Gap of an XYZ ferromagnet at its factorizing field on the cubic lattice

Spins ½ sit on the cubic lattice (each site has 6 neighbours). H sums a term h over the bonds: P + (2/3)Q, where P projects on |↑↑⟩ − 3|↓↓⟩ and Q on the singlet. Bound the least nonzero level Δ in the limit of large tori.

All bounds are rounded outwards (lower ones down, upper ones up). The percentage width comes from the printed bounds.

In Pauli matrices, h = 5/12 − (19/60)XX′ − (1/60)YY′ + (1/12)ZZ′ − (1/5)(Z + Z′). The two uniform products of |↑⟩ ± (√3/3)|↓⟩ have zero energy, and overlap by 1/2 per site.

Upper bounds. Call one ground state's spin 0 and the orthogonal spin 1. Then h gives 01 the energy 19/30 and 11 the energy 2/5, with amplitude −1/30 for 01 ↔ 10 and −√3/5 for 01 ↔ 11. Waves of a few flips become orthogonal to both ground states on large tori. One flip spread evenly over all sites costs 6 × 3/5 = 18/5. The normalized uniform waves of one flip and two on bonds have the matrix [[18/5,−6/5], [−6/5,101/15]], whose lowest level gives Δ ≤ 3.20. Bloch waves of all configurations within 1, 2 moves of one flip (4, 28 per cell, 0.04 s) give 3.20, 3.15, and 86.7% of the best one's weight is on single flips. Allowing up to 4 moves gains nothing in the first 3 digits.

Lower bounds come from H² ≥ γH. In H², products of disjoint bonds are ≥ 0, and adjacent ones obey {h,h′} ≥ −c(h + h′), with c set by the worse parity sector of three spins:
on ↑↑↑, ↓↓↑, ↓↑↓, ↑↓↓: h + h′ = [[6,−9,0,−9], [−9,37,−10,0], [0,−10,20,−10], [−9,0,−10,37]]/30, {h,h′} = [[18,−117,180,−117], [−117,540,−370,181], [180,−370,200,−370], [−117,181,−370,540]]/900, c = 0.3433 ≤ 0.344
Also (2/3)h ≤ h² ≤ h. So each bond is left with γ = 2/3 − 10 × 0.344 ≈ −2.8, which proves nothing.

Knabe's argument squares the star of bonds at each site, which counts each adjacent pair once and each h² twice. The star of 6 has gap ≥ 0.527. Then each bond is left with γ = 0.527 + 0.527 − 1, and Δ ≥ 0.054.
The squares of bonds have gap ≥ 0.795 (a root of 75x³ − 525x² + 1054x − 544). Square each instead, correct the count of h², and pay c for the adjacent pairs left over. Then each bond is left with γ = 4 × 0.795 − 3 − 2 × 0.344 ≈ −0.51, which proves nothing.

A semidefinite program instead splits H² − γH, sharing out its nearby products and each P and Q among clusters so that every cluster's operator is ≥ 0:
clusters added | shapes so far | unknown weights | Δ ≥ | seconds
three connected sites | 2 | 4 | fails (≈ −2.6) | 0.01
a site with its neighbours and all their mutual bonds | 3 | 8 | 0.182 | 0.1
loops of 4 sites | 4 | 12 | 0.595 | 0.2
all connected sets of 4 | 10 | 48 | 0.595 | 0.2
all connected sets of 5 | 33 | 297 | 0.751 | 0.9
two loops with a common bond, up to 7 sites | 35 | 325 | 1.49 | 1
Without the products of disjoint bonds, the last row would give 0.182.

So 1.49 ≤ Δ ≤ 3.15, a width of 53% of the upper bound.